Projector identities for a valence-bond solid on an open chain of four sites

H is a sum over bonds i–j of polynomials in x = Sᵢ·Sⱼ (ħ = 1). Enclose its lowest eigenvalue E₀ for
  (a) spins 1/2, 2, 2, 1/2, with 2x on 1–2, 3–4; x² + 13x on 2–3
  (b) spins 1, 2, 2, 1, with x on 1–2, 3–4; x³ + 14x² + 65x on 2–3
  (c) spins 1, 3/2, 3/2, 1, with 2x on 1–2, 3–4; 64x³ + 464x² + 972x on 2–3

(a) On a bond of total spin S, x = [S(S+1) − sᵢ(sᵢ+1) − sⱼ(sⱼ+1)]/2, which gives each term's whole spectrum:
bonds | S | x | term
1–2, 3–4 | 3/2, 5/2 | −3/2, 1 | −3, 2
2–3 | 0, 1, 2, 3, 4 | −6, −5, −3, 0, 4 | −42, −40, −30, 0, 68
The least values give E₀ ≥ 2·(−3) − 42 = −48.

Following Affleck, Kennedy, Lieb and Tasaki, split each spin s into 2s spins ½, put m singlets on each bond, and symmetrize each site. A bond then has S ≤ sᵢ + sⱼ − m. Expanding this state in coherent states shows that its ⟨x⟩ is (sᵢ + 1)(sⱼ + 1) times the mean of Ωᵢ·Ωⱼ for unit vectors with the weight Π(1 − Ωᵢ·Ωⱼ)ᵐ. On a bond in no loop, that mean is −m/(m + 2). In the valence-bond state,
  1–2, 3–4: m = 1 and S ≤ 3/2, so x = −3/2 and the term is −3
  2–3: m = 3 and S ≤ 1, so (x + 6)(x + 5) = x² + 11x + 30 vanishes and the term is −30 + 2x, with ⟨x⟩ = 3·3·(−3/5) = −27/5
This gives ⟨H⟩ = 2·(−3) − 204/5 = −234/5 = −46.8.

Hence −48 ≤ E₀ ≤ −46.8, a gap of 6.0% of the combined range of the leftover multiples of x (20). Numerically (uncertified) E₀ ≈ −46.8990, so the lower bound has 92% of the slack.

(b) The spectra are
bonds | S | x | term
1–2, 3–4 | 1, 2, 3 | −3, −1, 2 | −3, −1, 2
2–3 | 0, 1, 2, 3, 4 | −6, −5, −3, 0, 4 | −102, −100, −96, 0, 548
The least values give E₀ ≥ 2·(−3) − 102 = −108.

In the valence-bond state,
  1–2, 3–4: m = 2 and S ≤ 1, so x = −3 and the term is −3
  2–3: m = 2 and S ≤ 2, so (x + 6)(x + 5)(x + 3) = x³ + 14x² + 63x + 90 vanishes and the term is −90 + 2x, with ⟨x⟩ = 3·3·(−1/2) = −9/2
This gives ⟨H⟩ = 2·(−3) − 99 = −105.

Hence −108 ≤ E₀ ≤ −105, a gap of 15% of the combined range of the leftover multiples of x (20). Numerically E₀ ≈ −106.0000, so the lower bound has 67% of the slack.

(c) The spectra are
bonds | S | x | term
1–2, 3–4 | 1/2, 3/2, 5/2 | −5/2, −1, 3/2 | −5, −2, 3
2–3 | 0, 1, 2, 3 | −15/4, −11/4, −3/4, 9/4 | −495, −495, −495, 5265
The least values give E₀ ≥ 2·(−5) − 495 = −505.

In the valence-bond state,
  1–2, 3–4: m = 2 and S ≤ 1/2, so x = −5/2 and the term is −5
  2–3: m = 1 and S ≤ 2, so (4x + 15)(4x + 11)(4x + 3) = 64x³ + 464x² + 972x + 495 vanishes and the term is −495
This gives ⟨H⟩ = 2·(−5) − 495 = −505. The bounds meet, so E₀ = −505.